BC¹⁰⁺ at a bond length of 1.5, lowest π state: from a local energy fitted at a few configurations to a proof

An electron moves around two fixed nuclei on the z axis: A, of charge 6, at z = −0.75, and B, of charge 5, at z = 0.75. Its distances are a from A and b from B. E is the lowest level with angular momentum 1 about the z axis. In atomic units, without the constant Coulomb energy between A and B,
  H = −∇²/2 + V, with V = −6/a − 5/b.
A large variational calculation gives E ≈ −7.88391 (computed), and the continuum for this symmetry starts at 0. The task is to prove a lower bound without a basis set.

The configurations are |a − b| ≤ 1.5 ≤ a + b. Let c = (a² + b² − 2.25)/(2ab), the cosine of the angle between the directions to A and B. The lowest state is unique and has no nodes beyond those that its symmetry forces, so it is χ times a function of a and b, where χ = x + iy. As ∇²χ = 0, ∇²(χf) = χΔf, where Δf = ∇²f + 2∇χ·∇f/χ. Then
  |∇a|² = 1, |∇b|² = 1, ∇a·∇b = c, Δa = 4/a, Δb = 4/b.

The local energy of φ = χ exp(−S) is
  W = Hφ/φ = V + ΔS/2 − |∇S|²/2.
For any state ψ of this form, integration by parts gives ⟨ψ|H − W|ψ⟩ = ∫|∇ψ − ψ∇φ/φ|²/2 ≥ 0, so E ≥ inf W (Barta's inequality). Here S must be finite inside the region. It may have cusps, but no kink across a surface, which would add a delta function to W. It is easy to choose the coefficients that maximize the lowest W on a sample of configurations, but that proves nothing, since the optimum tends to push W down wherever it is not sampled. So minimize W numerically to find a counterexample, a simple configuration where W is lower, add it to the sample, and optimize again. The coefficients are rounded one at a time, optimizing the rest again. Rounding can lower W a little. The final bound is a round number just below inf W, and its gap to E comes from the printed numbers. Where W can diverge, the constraint is that its leading coefficient is not negative. Limits are for ε → 0⁺.

Take S = αa + βb + γ(a − b)⁴ + δ(a − b)⁶, for which
  W = 2(α − 3)/a + 8γ(a − b)³/a + 12δ(a − b)⁵/a + (2β − 5)/b − 8γ(a − b)³/b − 12δ(a − b)⁵/b + 12γ(a − b)² + 30δ(a − b)⁴ − 12γc(a − b)² − 30δc(a − b)⁴ − (α + 4γ(a − b)³ + 6δ(a − b)⁵)²/2 − (β − 4γ(a − b)³ − 6δ(a − b)⁵)²/2 − c(α + 4γ(a − b)³ + 6δ(a − b)⁵)(β − 4γ(a − b)³ − 6δ(a − b)⁵).
The last two terms of S were picked by scanning about 35 simple ones, with constants sized from the variational wave function. That scan already optimized S over all configurations, and proved E ≥ −8.75 with
  S = 2.3a + 1.5b − 0.215(a − b)⁴ + 0.04(a − b)⁶.
Here the coefficients are found again from a sample, and the known optimum's gap to E sets how finely to round, and when to stop.

Begin with a sample of typical configurations, drawn at random from the variational wave function and moved to the nearest points of a coarse grid:
  a = 1.5, b = 1 (on the side of B): W = −α²/2 − αβ/3 − αγ/3 − αδ/8 − β²/2 + βγ/3 + βδ/8 − γ²/6 − γδ/8 − 3δ²/128 + 4α/3 + 2β + 5γ/3 + 9δ/8 − 9
  a = 0.75, b = 1.75 (on the side of A): W ≈ −10.86 + 2.667α + 1.143β − 0.381γ + 5.143δ − (0.7071α + 0.3704β − 1.347γ − 2.02δ)² − (0.6023β + 2.409γ + 3.614δ)²
  a = 2.5, b = 2 (on the side of B): W ≈ −4.9 + 0.8α + β + 0.5γ + 0.338δ − (0.707α + 0.566β + 0.0707γ + 0.0265δ)² − (0.424β − 0.212γ − 0.0795δ)²
  a = 1, b = 1.5 (on the side of A): W = −α²/2 − αβ/3 + αγ/3 + αδ/8 − β²/2 − βγ/3 − βδ/8 − γ²/6 − γδ/8 − 3δ²/128 + 2α + 4β/3 + 5γ/3 + 9δ/8 − 28/3
  a = 0.25, b = 1.25 (between A and B, on the side of A): W ≈ −28 + 8α + 1.6β − 1.6γ + 21.6δ − (0.707α − 0.707β − 5.66γ − 8.49δ)²

Round 1. The best coefficients for the sample are about δ = 0.51, γ = −0.26, β = 1.2 and α = 1.73, and the lowest W in it is then −7.05. That is above the computed E, so W must be lower somewhere else.
A counterexample is a = 1.5 + ε, b = ε (at B), where
  εW → 2β − 27γ − 729δ/8 − 5.
With these coefficients that is −42, so W → −∞. Add it to the sample.

Round 2. The best coefficients for the sample are about δ = −0.073, γ = 0.13, β = 0.93 and α = 2.65, and the lowest W in it is then −8.32.
A counterexample is a = 1.495, b = 0.005 (between A and B, on the side of B), where
  W ≈ −1004 + 1.3378α + 400β − 5221.7γ − 17271δ − (0.70711α − 0.70711β + 18.713γ + 62.316δ)².
With these coefficients that is −47.3. Add it to the sample.

Round 3. The best coefficients for the sample are about δ = −0.072, γ = 0.118, β = 0.92 and α = 2.67, and the lowest W in it is then −8.35.
A counterexample is a = 1.45, b = 0.05 (between A and B, on the side of B), where
  W ≈ −104.14 + 1.3793α + 40β − 376.86γ − 1015.8δ − (0.70711α − 0.70711β + 15.522γ + 45.636δ)².
With these coefficients that is −35.0. Add it to the sample.

Round 4. The best coefficients for the sample are about δ = 0.032, γ = −0.2, β = 1.26 and α = 2.4, and the lowest W in it is then −8.55.
A counterexample is a = 1.3, b = 0.2 (between A and B, on the side of B), where
  W ≈ −29.615 + 1.5385α + 10β − 16.009γ + 6.0816δ − (0.70711α − 0.70711β + 7.5293γ + 13.666δ)².
With these coefficients that is −10.00. Add it to the sample.

Round 5. The best coefficients for the sample are about δ = 0.042, γ = −0.224, β = 1.4 and α = 2.3, and the lowest W in it is then −8.61.
A counterexample is a = 1.6, b = 0.1 (on the axis, on the side of B), where
  W = −α²/2 − αβ − β²/2 + 5α/4 + 20β − 2025γ/8 − 54675δ/64 − 215/4.
With these coefficients that is −8.90. Add it to the sample.

Round 6. The best coefficients for the sample are about δ = 0.042, γ = −0.226, β = 1.4 and α = 2.3, and the lowest W in it is then −8.62.
A counterexample is a = 1.4, b = 0.4 (on the side of B), where
  W ≈ −16.79 + 1.429α + 5β − 0.8929γ + 12.05δ − (0.7071α − 0.08207β + 3.157γ + 4.735δ)² − (0.7023β − 2.809γ − 4.214δ)².
With these coefficients that is −8.86. Add it to the sample.

Round 7. The best coefficients for the sample are about δ = 0.045, γ = −0.23, β = 1.47 and α = 2.22, and the lowest W in it is then −8.65.
A counterexample is a = 0.4, b = 1.4 (on the side of A), where
  W ≈ −18.57 + 5α + 1.429β − 0.8929γ + 12.05δ − (0.7071α − 0.08207β − 3.157γ − 4.735δ)² − (0.7023β + 2.809γ + 4.214δ)².
With these coefficients that is −8.81. Add it to the sample.

Round 8. The best coefficients for the sample are about δ = 0.041, γ = −0.22, β = 1.47 and α = 2.29, and the lowest W in it is then −8.68.
No configuration is much lower now. With S = 2.29a + 1.47b − 0.22(a − b)⁴ + 0.041(a − b)⁶, the inequality W ≥ −8.76, with its denominators cleared, was verified rigorously for all configurations by Bernstein subdivision. That proves E ≥ −8.76, which leaves a gap of 0.88 to the computed E. This bound is worse than the −8.75 that the scan had already proved. Without rounding, the lowest W in the sample could reach −8.66 (computed). So no coefficients can give more than about that, and the rest of the gap needs more terms.